The 0–0 Franck–Condon factor for ²⁴Mg³⁵Cl⁻ → ²⁴Mg³⁵Cl

In the photodetachment of ²⁴Mg³⁵Cl⁻, each electronic state has a vibrational Hamiltonian H = −B d²/dρ² + V on ρ = r/rₑ > 0, where r is the bond length and z = 1 − 1/ρ. In cm⁻¹, for the reduced mass 14.227 u, without rotation or electron spin:

²⁴Mg³⁵Cl⁻ (¹Σ⁺): rₑ = 2.396 Å, B = 0.2064, V = 109000z² − 189000z³ − 3000z⁴ − 268000z⁵ + 2000000z⁶, fitted to CCSD(T)/def2-TZVPPD energies from 2.13 to 3.03 Å.
²⁴Mg³⁵Cl (²Σ⁺): rₑ = 2.215 Å, B = 0.2415, V = 221200z² − 214000z³ − 131000z⁴ − 379000z⁵ + 5700000z⁶, fitted to CCSD(T)/def2-TZVPP energies from 1.97 to 2.63 Å.

Outside those ranges each V is only made to keep a single well. These rounded numbers define the problem. Use energy bounds to enclose q, the squared overlap in r of the two exact ground states. All claims are about this model, not about experiment.

Bounds, including any figure marked "at least", are rounded outwards (lower ones down, upper ones up), with Eckart's ε − L and α rounded up, and β − L down. Percentages, ratios and ⟨V⟩ (as ε less the kinetic energy) come from the printed numbers, but ε − L for several functions does not.

If a trial state has energy ε, and L ≤ E₀ and ε < β ≤ E₁, then Eckart's inequality limits its angle α from the ground state: sin²α ≤ (ε − L)/(β − L), in radians. A better L is Temple's, ε − σ²/(β − ε), where σ² is the energy variance. Kratzer's potential D(z − η)² supplies a first L, and β, through its levels D(1 − η)²(1 − g/n²), with g = D/B and n = v + ½ + √(g + ¼).

For ²⁴Mg³⁵Cl⁻, V ≥ 60530(z − 0.00043)² − 0.03 (g = 293270) gives L = 111.5, and V ≥ 60800(z − 0.002)² − 1 gives β = 332.3. The state ρ^724.3 exp(−722ρ) has kinetic energy 0.2064·722²/1447.6 = 74.325 and ⟨V⟩ ≈ 75.038, so ε ≤ 149.363. Then sin²α ≤ 37.9/220.8, and α ≤ 0.428. Its energy variance is 72.27, so Temple's bound is L = 148.967, which gives sin²α ≤ 0.396/183.3 and α ≤ 0.0465. On a grid, uncertified, α = 0.0095.

For ²⁴Mg³⁵Cl, V ≥ 176190(z − 0.00024)² − 0.05 (g = 729570) gives L = 206.0, and V ≥ 176000(z − 0.0006)² − 1 gives β = 615.1. The state ρ^956.73 exp(−955ρ) has kinetic energy 0.2415·955²/1912.46 = 115.168 and ⟨V⟩ ≈ 115.499, so ε ≤ 230.667. Then sin²α ≤ 24.7/409.1, and α ≤ 0.249. Its energy variance is 39.94, so Temple's bound is L = 230.562, which gives sin²α ≤ 0.105/384.5 and α ≤ 0.0166. On a grid, uncertified, α = 0.0046.

In r the trial states decay as exp(−301.33556r) and exp(−431.15124r), and peak at 2.4036 and 2.2190 Å. With I(n, k) = Γ(n)/kⁿ their overlap is

I(1682.03, 732.4868)/√(I(1449.6, 602.67112)·I(1914.46, 862.30248)) ≈ 0.26650 ≈ cos 1.30104.

Angles between states obey the triangle inequality, so with Temple's bounds the exact states are 1.30104 ± 0.0631 apart, and 0.042 ≤ q ≤ 0.107. The table's later rows mix in neighbouring powers of ρ, equally on both sides, and θ is the angle between the two trial states.

functions | L from | ε − L of ²⁴Mg³⁵Cl⁻ | α of ²⁴Mg³⁵Cl⁻ | ε − L of ²⁴Mg³⁵Cl | α of ²⁴Mg³⁵Cl | θ | q | width/0.070064 | time
1 | Kratzer | 37.9 | 0.428 | 24.7 | 0.249 | 1.3010 | [0.00, 0.66] | 942% | –
1 | Temple | 0.396 | 0.0465 | 0.105 | 0.0166 | 1.30104 | [0.042, 0.107] | 93% | 5 ms
3 | Temple | 0.392 | 0.0463 | 0.105 | 0.0166 | 1.30134 | [0.042, 0.107] | 93% | 6 ms
5 | Temple | 0.000633 | 0.00186 | 3.16×10⁻⁵ | 0.000287 | 1.303015 | [0.0689, 0.0712] | 3.3% | 10 ms
7 | Temple | 1.55×10⁻⁵ | 0.000292 | 5.51×10⁻⁷ | 3.79×10⁻⁵ | 1.3029925 | [0.06985, 0.07019] | 0.49% | 20 ms
9 | Temple | 1.11×10⁻⁶ | 7.79×10⁻⁵ | 6.04×10⁻⁹ | 3.97×10⁻⁶ | 1.30299125 | [0.069979, 0.070064] | 0.12% | 20 ms

Three functions gain almost nothing over one. From 1 to 9 functions the sum of Temple's two gaps shrinks 450000-fold, but that of the angles, which go as their square roots, only 770-fold. In the last row ²⁴Mg³⁵Cl⁻ contributes 95% of the total. Harmonic states exp(−a(r − rₑ)²/2), with a₁ = 126.586 and a₂ = 195.068 Å⁻² and centres 0.181 Å apart, would give q = [2√(a₁a₂)/(a₁ + a₂)]·exp(−0.181²a₁a₂/(a₁ + a₂)) ≈ 0.07901, too high by at least 0.0089. In the Franck–Condon approximation, at least 92.9% of the transitions leave ²⁴Mg³⁵Cl vibrationally excited. The nine functions put the zero-point energies in [149.28274, 149.28275] and [230.63776, 230.63777], so it changes by an amount in [81.35501, 81.35503] cm⁻¹.

Gaps and ratios use the printed bounds unless stated. Intermediate decimals and uncertified values are each rounded from full precision.